Spectral gap of a quantum graph with 14 vertices and 15 wires

The wires are AB, BC, BD, CE, CF, EH, EM, GI, GN, IJ, JL of length 1; FG, FH, HK, IL of length 2. The Hamiltonian is −d²/dx², with ψ continuous and outgoing slopes that add up to zero at each vertex, so λ₁ = 0. Bound the gap λ₂. Does an extra wire raise it or lower it?

Bounds are rounded outwards (lower ones down, upper ones up). Percentages and ratios come from the printed bounds.

Cutting AB, BC, BD, EM, FG, GI, GN or HK disconnects the graph, so rearrangement compares it only with an interval of the same length 19 (Nicaise): λ₂ ≥ π²/361 ≥ 0.0273.

From above, take ψ linear on each wire, with A = −5, B = −5, C = −4, D = −5, E = −5, F = −2, G = 5, H = −5, I = 8, J = 9, K = −5, L = 9, M = −5, N = 5.

wire | ℓ | ∫ψ′² | ∫ψ | ∫ψ²
AB | 1 | 0 | −5 | 25
BC | 1 | 1 | −9/2 | 61/3
BD | 1 | 0 | −5 | 25
CE | 1 | 1 | −9/2 | 61/3
CF | 1 | 4 | −3 | 28/3
EH | 1 | 0 | −5 | 25
EM | 1 | 0 | −5 | 25
FG | 2 | 49/2 | 3 | 38/3
FH | 2 | 9/2 | −7 | 26
GI | 1 | 9 | 13/2 | 43
GN | 1 | 0 | 5 | 25
HK | 2 | 0 | −10 | 50
IJ | 1 | 1 | 17/2 | 217/3
IL | 2 | 1/2 | 17 | 434/3
JL | 1 | 0 | 9 | 81
all | 19 | 91/2 | 0 | 1814/3

Its mean is zero, so λ₂ ≤ (91/2)/(1814/3) = 273/3628 ≤ 0.07525.

On all such functions, ∫ψ′² − 0.072∫ψ² has the diagonal (0.976, 2.928, 2.928, 0.976, 2.928, 1.88, 2.404, 1.88, 2.404, 1.952, 0.452, 1.428, 0.976, 0.976) and the off-diagonals −1.012 for ℓ = 1 and −0.524 for ℓ = 2. Of its pivots 0.976, 1.88, 2.38, 0.306, 2.32, 1.12, 2.16, 0.821, 1.89, 1.41, 0.109, 0.034, −8.70, 0.038, one is negative, so these functions' gap exceeds 0.072. The rest of a general ψ vanishes at the vertices, adds its energy without a cross term, and costs at least π²/4. By Cauchy–Schwarz, 1/λ₂ ≤ 1/0.072 + 4/π², so λ₂ ≥ 0.06995. Dividing the wires into equal elements, the same two arguments give:

length | nodes | lower | upper | width/upper | time
1 | 18 | 0.07276 | 0.07331 | 0.75% | 2 ms
1/2 | 37 | 0.07283 | 0.07298 | 0.21% | 2 ms
1/4 | 75 | 0.072856 | 0.072891 | 0.048% | 4 ms
1/8 | 151 | 0.0728613 | 0.0728698 | 0.012% | 10 ms

On a wire of length ℓ, a solution of energy k² is fixed by its end values, which allows an exact count. The number of levels below k² is Σ⌊kℓ/π⌋ plus the number of negative Gaussian pivots of the vertex matrix with diagonal Σ cot kℓ and off-diagonals −1/sin kℓ.

Here every kℓ is below π, so only the pivots count.

k | pivots, A to N | count
0.26993 | 3.61, 6.95, 8.82, 1.13, 8.59, 4.11, 7.98, 2.99, 6.99, 5.22, 0.367, 0.047, −94.7, 5.6×10⁻⁵ | 1
0.26994 | 3.61, 6.95, 8.82, 1.13, 8.59, 4.11, 7.98, 2.99, 6.99, 5.22, 0.367, 0.047, −95.2, −0.00039 | 2

The count alone gives 0.0728622 ≤ λ₂ ≤ 0.0728677, and its lower bound is 2.7 times the first one.

An extra wire adds both a connection and some length. The same count is repeated for four of the 91 pairs of vertices, starting where the trial ψ differs most.

added | ℓ | trial ψ at its vertices | new λ₂ ≥ | new λ₂ ≤ | change of midpoint
AJ | 1 | −5, 9 | 0.13977 | 0.13978 | +92%
AJ | 3 | −5, 9 | 0.11341 | 0.11342 | +56%
AJ | 8 | −5, 9 | 0.079034 | 0.079035 | +8.5%
AG | 1 | −5, 5 | 0.11142 | 0.11143 | +53%
AG | 3 | −5, 5 | 0.098562 | 0.098563 | +35%
AG | 8 | −5, 5 | 0.081883 | 0.081884 | +12%
EF | 1 | −5, −2 | 0.076666 | 0.076667 | +5.2%
EF | 3 | −5, −2 | 0.071595 | 0.071596 | −1.7%
EF | 8 | −5, −2 | 0.063497 | 0.063498 | −13%
BM | 1 | −5, −5 | 0.070076 | 0.070078 | −3.8%
BM | 3 | −5, −5 | 0.065099 | 0.065100 | −11%
BM | 8 | −5, −5 | 0.053815 | 0.053816 | −26%

Among these, the largest rise is 92%, for AJ of length 1, and the largest fall is 26%, for BM of length 8.